Ising chain, with J₁, J₂, J₃, J₄, K, L and h

An infinite chain has spins σ = ±1. The energy is the sum over i of w = J₁σᵢ₋₁σᵢ + J₂σᵢ₋₂σᵢ + J₃σᵢ₋₃σᵢ + J₄σᵢ₋₄σᵢ + Kσᵢ₋₄σᵢ₋₂σᵢ + Lσᵢ₋₄σᵢ₋₃σᵢ₋₁σᵢ − hσᵢ. Bound the least energy per site, E₀, over all sequences, for (J₁, J₂, J₃, J₄, K, L, h) = (5, 4, −1, 5, −4, −1, 11) and (−2, 3, 2, 2, −2, 1, 3).

A sequence is a walk v → v′ on 16 states, the last four symbols, and w(x) is the cost of appending x. For any function u, u(v′) − u(v) telescopes, so E₀ ≥ min [w + u(v′) − u(v)] over all steps. Any cycle's mean cost is an upper bound, and the best u reaches the minimum mean cycle.

For (5, 4, −1, 5, −4, −1, 11), no step is cheaper than appending + to −+−−, so E₀ ≥ −5 − 4 − 1 − 5 − 4 − 1 − 11 = −31. Let fₖ(v) = min [w + fₖ₋₁(v′)], with f₀ = 0, be the least cost of k steps from v.

v | w(+) | w(−) | f₁ | f₂ | f₃ | f₄
++++ | −3 | 3 | −3 | −8 | −11 | −16
+++− | −11 | 11 | −11 | −14 | −19 | −38
++−+ | −3 | 3 | −3 | −8 | −27 | −28
++−− | −11 | 11 | −11 | −12 | −23 | −42
+−++ | 1 | −1 | −1 | −16 | −19 | −24
+−+− | −11 | 11 | −11 | −30 | −31 | −46
+−−+ | 1 | −1 | −1 | −12 | −31 | −32
+−−− | −11 | 11 | −11 | −30 | −35 | −42
−+++ | −3 | 3 | −3 | −8 | −11 | −16
−++− | −15 | 15 | −15 | −18 | −23 | −42
−+−+ | −19 | 19 | −19 | −20 | −35 | −38
−+−− | −31 | 31 | −31 | −32 | −43 | −62
−−++ | −3 | 3 | −3 | −12 | −15 | −20
−−+− | −11 | 11 | −11 | −30 | −31 | −46
−−−+ | −19 | 19 | −19 | −22 | −31 | −34
−−−− | −27 | 27 | −27 | −46 | −49 | −58

Cutting the walk into free pieces of k steps gives E₀ ≥ min fₖ/k = −31, −23, −49/3, −31/2. Karp's algorithm finds the cycle (++−+−), which gives E₀ ≤ −43/5, leaving gaps of 63%, 40%, 22%, 19%. Gaps are relative to the full range of the energy per site, from the minimum to the maximum mean cycle, 178/5. Take u = min [fₖ + (43/5)k] over k = 0 to 4. Then no excess Δ = w + u(v′) − u(v) + 43/5 is negative:

v | u | Δ(+) | Δ(−)
++++ | 0 | 28/5 | 8
+++− | −18/5 | 0 | 78/5
++−+ | −6/5 | 34/5 | 0
++−− | −38/5 | 0 | 72/5
+−++ | 0 | 48/5 | 0
+−+− | −64/5 | 0 | 24/5
+−−+ | −26/5 | 74/5 | 0
+−−− | −64/5 | 0 | 18/5
−+++ | 0 | 28/5 | 8
−++− | −38/5 | 0 | 118/5
−+−+ | −52/5 | 0 | 126/5
−+−− | −138/5 | 0 | 272/5
−−++ | 0 | 28/5 | 4
−−+− | −64/5 | 0 | 24/5
−−−+ | −52/5 | 0 | 126/5
−−−− | −144/5 | 0 | 178/5

Δ vanishes along +−+− → −+−+ → +−++ → −++− → ++−+ → +−+−, which repeats (++−+−), so E₀ = (J₂ + J₃ + K + L − 3J₁ − 3J₄ − h)/5 = −43/5. No other cycle ties. A cheapest fault, …(++−+−) −+−++−+− (++−+−)…, pays 24/5 on +−+− → −+−−. Now vary L alone. As E₀ is concave, certificates at the crossings and limits (not shown) prove the whole table.

a ground state | E₀ | range
(+−−) | L − 6 | L ≤ −3
(++−+−) | (L − 42)/5 | −3 ≤ L ≤ 2
(++−+−−+−) | −8 | 2 ≤ L ≤ 8/3
(++++−+−−+−) | (−32 − 3L)/5 | 8/3 ≤ L ≤ 7/2
(++++−+−) | (−42 − 5L)/7 | 7/2 ≤ L ≤ 119/6
(++++−+−−−−+−) | (−1 − 3L)/3 | L ≥ 119/6

For (−2, 3, 2, 2, −2, 1, 3), no step is cheaper than appending + to −−−+, so E₀ ≥ −2 − 3 − 2 − 2 − 2 + 1 − 3 = −13.

v | w(+) | w(−) | f₁ | f₂ | f₃ | f₄ | f₅ | f₆
++++ | 1 | −1 | −1 | −4 | −5 | −10 | −19 | −28
+++− | 3 | −3 | −3 | −4 | −9 | −18 | −27 | −30
++−+ | −1 | 1 | −1 | −6 | −9 | −14 | −15 | −18
++−− | 1 | −1 | −1 | −6 | −15 | −24 | −27 | −28
+−++ | −5 | 5 | −5 | −6 | −7 | −10 | −15 | −24
+−+− | 1 | −1 | −1 | −10 | −15 | −16 | −19 | −22
+−−+ | −7 | 7 | −7 | −10 | −11 | −12 | −15 | −24
+−−− | −1 | 1 | −1 | −14 | −23 | −26 | −27 | −28
−+++ | −1 | 1 | −1 | −2 | −5 | −8 | −17 | −26
−++− | 5 | −5 | −5 | −6 | −11 | −20 | −29 | −32
−+−+ | −11 | 11 | −11 | −16 | −17 | −18 | −21 | −26
−+−− | −5 | 5 | −5 | −12 | −15 | −18 | −21 | −22
−−++ | −3 | 3 | −3 | −4 | −5 | −8 | −17 | −26
−−+− | −1 | 1 | −1 | −12 | −17 | −18 | −19 | −22
−−−+ | −13 | 13 | −13 | −16 | −17 | −18 | −21 | −30
−−−− | −11 | 11 | −11 | −24 | −27 | −28 | −29 | −32

So E₀ ≥ min fₖ/k = −13, −12, −9, −7, −29/5, −16/3. Karp's algorithm finds the cycle (++−−−−), which gives E₀ ≤ −13/3, leaving gaps of 57%, 50%, 30%, 17%, 9.6%, 6.5%. Gaps are relative to the full range, 46/3. Take u = min [fₖ + (13/3)k] over k = 0 to 6. Then no excess Δ = w + u(v′) − u(v) + 13/3 is negative:

v | u | Δ(+) | Δ(−)
++++ | −2 | 16/3 | 0
+++− | −16/3 | 38/3 | 0
++−+ | 0 | 8/3 | 10/3
++−− | −20/3 | 28/3 | 0
+−++ | −2/3 | 0 | 8/3
+−+− | −2 | 0 | 2
+−−+ | −8/3 | 0 | 10
+−−− | −10 | 14/3 | 0
−+++ | 0 | 4/3 | 0
−++− | −22/3 | 50/3 | 0
−+−+ | −22/3 | 0 | 62/3
−+−− | −10/3 | 0 | 8/3
−−++ | 0 | 4/3 | 0
−−+− | −4 | 0 | 6
−−−+ | −26/3 | 0 | 22
−−−− | −46/3 | 0 | 46/3

Δ vanishes along −−−− → −−−+ → −−++ → −++− → ++−− → +−−− → −−−−, which repeats (++−−−−), so E₀ = (J₁ − J₂ − J₃ − J₄ + 3K − L + h)/3 = −13/3. No other cycle ties. A cheapest fault, …(++−−−−) +++−−−− (++−−−−)…, pays 4/3 on −−++ → −+++. Now vary h ≥ 0 alone.

a ground state | E₀ | range
(++−−−−) | (h − 16)/3 | 0 ≤ h ≤ 4
(++++−−−−) | −4 | 4 ≤ h ≤ 8
(+) | 4 − h | h ≥ 8